A four-state model of the occupation of π₄ in 1H-1,2,4-triazole, bounded by hand

1H-1,2,4-Triazole, C₂H₃N₃, is the planar ring NH–N–CH–N–CH, numbered 1 to 5 in that order. The ring atoms lie on a circle in the yz plane, with z pointing from its centre to N1 and numbers increasing from +z towards +y, and outside bonds are radial. It has N1–N2 = 1.33, N2–C3 = 1.32, C3–N4 = 1.36, N4–C5 = 1.31, C5–N1 = 1.37, N–H = 1.01 and C–H = 1.09 Å. Take the Coulomb Hamiltonian Ĥ of 6 π electrons (30 more are frozen) in 5 orbitals: π₁² π₂² π₃² of Hartree–Fock (RHF) in cc-pVDZ, and the 2 virtual π combinations closest to the STO-3G space. A is the occupation of π₄, the number of electrons in that orbital.

Keep only the RHF determinant Φ and the normalized parts π₃² → π₄² of ĤΦ, π₂ π₃ → π₄ π₅ of ĤΦ and π₂² → π₅² of ĤΦ. In that order, rounding defines a finite model. With rows separated by semicolons, the energy above Φ's, in 0.01 Eh, is
H = [0, 9, 8, 8; 9, 69, −1, 0; 8, −1, 87, −1; 8, 0, −1, 96],
and A = 0.1B, with
B = [0, 0, 0, 0; 0, 20, 0, 0; 0, 0, 10, 0; 0, 0, 0, 0].
Enclose ⟨B⟩ in the lowest eigenvector ψ of H, whose eigenvalue is E₀. Bounds are rounded outwards.

The bounds on s² and 2sΔ, and the second proof's energy U, are rounded up before they are used. Widths and the percentage come from the printed numbers.

Without its first row and column, H has Gershgorin discs that start at 69 − 1 = 68, 87 − 1 − 1 = 85 and 96 − 1 = 95. By interlacing, its second eigenvalue is at least β = 68. The discs of B give 0 ≤ B ≤ 20. A trial vector with mean energy U and variance σ² is within an angle of ψ whose sine s obeys s² ≤ σ²/(σ² + (β − U)²). If B has mean b and variance Δ² in it, splitting ψ along and across it gives b − 2sΔ − s²(b − 0) ≤ ⟨B⟩ ≤ b + 2sΔ + s²(20 − b).

Φ itself has U = b = 0, σ² = 9² + 8² + 8² = 209 and Δ² = 0. So s² ≤ 209/(209 + 68²) ≈ 0.0433, 2sΔ ≤ 0, and ⟨B⟩ lies in [0.00, 0.87].

First-order perturbation theory gives (1, −9/69, −8/87, −8/96), and 20 times that rounds to v = (20, −3, −2, −2). Then v·v = 417, Hv = (−59, −25, −9, −30) and Bv = (0, −60, −20, 0), so U = −1027/417 ≈ −2.46283, σ² = 5087/417 − U² ≈ 6.1335, b = 220/417 ≈ 0.528 and Δ² = 4000/417 − b² ≈ 9.314. So s² ≤ 6.1335/(6.1335 + 70.463²) ≈ 0.00124, 2sΔ ≤ 0.215, and ⟨B⟩ lies in [0.31, 0.77].

Correcting each entry but the first by its residual over H_ii − U gives (20, −3 + 32.4/71.5, −2 + 13.9/89.5, −2 + 34.9/98.5), and 5 times that rounds to v = (100, −13, −9, −8). Then v·v = 10314, Hv = (−253, 12, 38, 41) and Bv = (0, −260, −90, 0), so U = −26126/10314 ≈ −2.533062, σ² = 67278/10314 − U² ≈ 0.10658, b = 4190/10314 ≈ 0.406 and Δ² = 75700/10314 − b² ≈ 7.175. So s² ≤ 0.10658/(0.10658 + 70.533²) ≈ 2.15×10⁻⁵, 2sΔ ≤ 0.0249, and ⟨B⟩ lies in [0.381, 0.432].

A second proof needs no gap. If H + λB − L is positive, its mean in ψ gives λ⟨B⟩ ≥ L − E₀ ≥ L − U, with U = −2.533 from the last v. Each L is just under the lowest eigenvalue of H + λB, found numerically, at the best of 12 round λ of each sign. For λ = 0.1 and L = −2.4958 that matrix is [2.4958, 9, 8, 8; 9, 73.4958, −1, 0; 8, −1, 90.4958, −1; 8, 0, −1, 98.4958]. Eliminating from the last row up, exactly but shown rounded, leaves [1.84603, 9, 8.08122; 9, 73.4958, −1; 8.08122, −1, 90.48565], then [1.1243, 9.08931; 9.08931, 73.48475], and finally 1.1243 − 9.08931²/73.48475 ≈ 4×10⁻⁵. All pivots are positive, so ⟨B⟩ ≥ (−2.4958 + 2.533)/0.1 = 0.372.

For λ = −0.1 and L = −2.5748 that matrix is [2.5748, 9, 8, 8; 9, 69.5748, −1, 0; 8, −1, 88.5748, −1; 8, 0, −1, 98.5748]. Eliminating from the last row up, exactly but shown rounded, leaves [1.92555, 9, 8.08116; 9, 69.5748, −1; 8.08116, −1, 88.56466], then [1.18817, 9.09125; 9.09125, 69.56351], and finally 1.18817 − 9.09125²/69.56351 ≈ 4×10⁻⁵. All pivots are positive, so ⟨B⟩ ≤ (−2.5748 + 2.533)/(−0.1) = 0.418.

The second proof's interval is 1.1 times narrower than the first proof's best. Together they put ⟨B⟩ in [0.381, 0.418], and this model's ⟨A⟩ in [0.0381, 0.0418]. Diagonalization (uncertified) gives E₀ = −2.5343, a second eigenvalue of 70.1 against β = 68, and ⟨B⟩ = 0.395, of whose size the width is 9.4%. With all ¹A′ states of these orbitals, ⟨A⟩ would be 0.07; the bounds cover neither the truncation nor the rounding.